Quantum Max Cut on a gyroelongated hexagonal pyramid

On 13 qubits, hᵢⱼ = (1 − SWAPᵢⱼ)/2 projects on a singlet. Bound the top eigenvalue λ of Σ hᵢⱼ over the 30 edges 1–2, 1–6, 1–7, 1–8, 1–13, 2–3, 2–8, 2–9, 2–13, 3–4, 3–9, 3–10, 3–13, 4–5, 4–10, 4–11, 4–13, 5–6, 5–11, 5–12, 5–13, 6–7, 6–12, 6–13, 7–8, 7–12, 8–9, 9–10, 10–11, 11–12.

Bounds are rounded outwards (lower ones down, upper ones up). Percentages come from the printed bounds, and the share of λ that the matching achieves is rounded down.

Any state's score bounds λ from below. A maximum cut, {1,3,5,8,10,12,13} | {2,4,6,7,9,11}, misses 1–8, 1–13, 2–9, 3–10, 3–13, 4–11, 5–12, 5–13, 6–7, and scores 21/2 as a product state. Singlets on the matching 1–13, 2–9, 3–10, 4–11, 5–12, 7–8 leave 1/4 on the other edges, and score 6 + 24/4 = 12.

From above, a star of d edges has Σh ≤ (d+1)/2, so the positive parts of 2⟨h⟩ − 1 form a fractional matching. Its dual, yᵢ + yⱼ ≥ 1 with y = 1/2 on every vertex, gives λ ≤ (30 + 6.5)/2 = 18.25.

Squares of Hermitian operators are nonnegative, and expand by h² = h and {hᵢⱼ, hᵢₖ} = (hᵢⱼ + hᵢₖ − hⱼₖ)/2. Images are under the 12 symmetries generated by (2 6)(3 5)(7 8)(9 12)(10 11) and (1 2 3 4 5 6)(7 8 9 10 11 12).
  (6 − 3(h₁,₂ + h₁,₆) − 2(h₁,₇ + h₁,₈ + h₁,₁₃))² = 36 − 13.5(h₁,₂ + h₁,₆) − 10(h₁,₇ + h₁,₈ + h₁,₁₃) − 4.5h₂,₆ − 3(h₂,₇ + h₂,₈ + h₂,₁₃ + h₆,₇ + h₆,₈ + h₆,₁₃) − 2(h₇,₈ + h₇,₁₃ + h₈,₁₃), weight 5, 6 images
  (9 − 4(h₁,₇ + h₆,₇ + h₇,₈ + h₇,₁₂))² = 81 − 32(h₁,₇ + h₆,₇ + h₇,₈ + h₇,₁₂) − 8(h₁,₆ + h₁,₈ + h₁,₁₂ + h₆,₈ + h₆,₁₂ + h₈,₁₂), weight 2, 6 images
  (3 − 2(h₁,₂ + h₁,₁₃ + h₂,₁₃))² = 9 − 6(h₁,₂ + h₁,₁₃ + h₂,₁₃), weight 12, 6 images
  (3 − 2(h₁,₇ + h₁,₈ + h₇,₈))² = 9 − 6(h₁,₇ + h₁,₈ + h₇,₈), weight 13, 6 images
The weighted sum is ≥ 0, with constant 6×5×36 + 6×2×81 + 6×12×9 + 6×13×9 = 3402. Dropping non-edges, each coefficient of −h should reach 223:
  1–2, 1–6, 2–3, 3–4, 4–5, 5–6: 2×5×13.5 + 2×8 + 12×6 = 223
  12 edges like 1–7: 5×10 + 5×3 + 2×32 + 2×8 + 13×6 = 223
  1–13, 2–13, 3–13, 4–13, 5–13, 6–13: 5×10 + 2×5×3 + 2×12×6 = 224
  7–8, 7–12, 8–9, 9–10, 10–11, 11–12: 5×2 + 2×2×32 + 13×6 = 216, short by 7 each
Since h ≤ 1, λ ≤ (3402 + 42)/223 < 15.4440.

Diagonalization certifies 13.7059 ≤ λ ≤ 13.7060. Measured from the lower end, the stars are 33% off and these squares 13%. At level k of a hierarchy, a semidefinite program finds the best sum of squares of degree-k polynomials in Paulis or swaps:
  Pauli level 1 (11 moments): λ ≤ 17.2501, 26% off
  swap level 1 (216 moments): λ ≤ 14.4177, 5.2% off
  Pauli level 2 (216 moments, 0.3 s): λ ≤ 14.2712, 4.1% off

Uncertified ⟨h⟩ at swap level 1 (in brackets, the top eigenstate), for one edge of each symmetry class: 0.55 (0.55) on 1–2, 0.40 (0.39) on 1–7, 0.42 (0.39) on 1–13, 0.63 (0.55) on 7–8. The relaxation puts 24.375 on the 78 pairs within {1…13}, where a total spin ≥ 1/2 allows (13 − 1)(13 + 3)/8 = 24. That constraint alone gives 14.1993, closing 31% of the gap.

Total spin 13/2 scores 0. For each lower total spin S, the top eigenvalue, and its bound from swap level 1 with ⟨hS²⟩ = S(S+1)⟨h⟩ imposed:
  S = 11/2, irrep [12,1], dimension 13 − 1 = 12: x/2 ≈ 3.781, where x² − 11x + 26 = 0; bound 3.917
  S = 9/2, irrep [11,2], dimension 78 − 13 = 65: 6.756; bound 7.184
  S = 7/2, irrep [10,3], dimension 286 − 78 = 208: 9.376; bound 9.823
  S = 5/2, irrep [9,4], dimension 715 − 286 = 429: 11.276; bound 11.868
  S = 3/2, irrep [8,5], dimension 1287 − 715 = 572: 12.858; bound 13.326
  S = 1/2, irrep [7,6], dimension 1716 − 1287 = 429: 13.706; bound 14.200
Only S = 1/2 has a bound reaching λ.

By the printed squares alone, the matching achieves 12/15.4440 ≥ 77.7% of λ.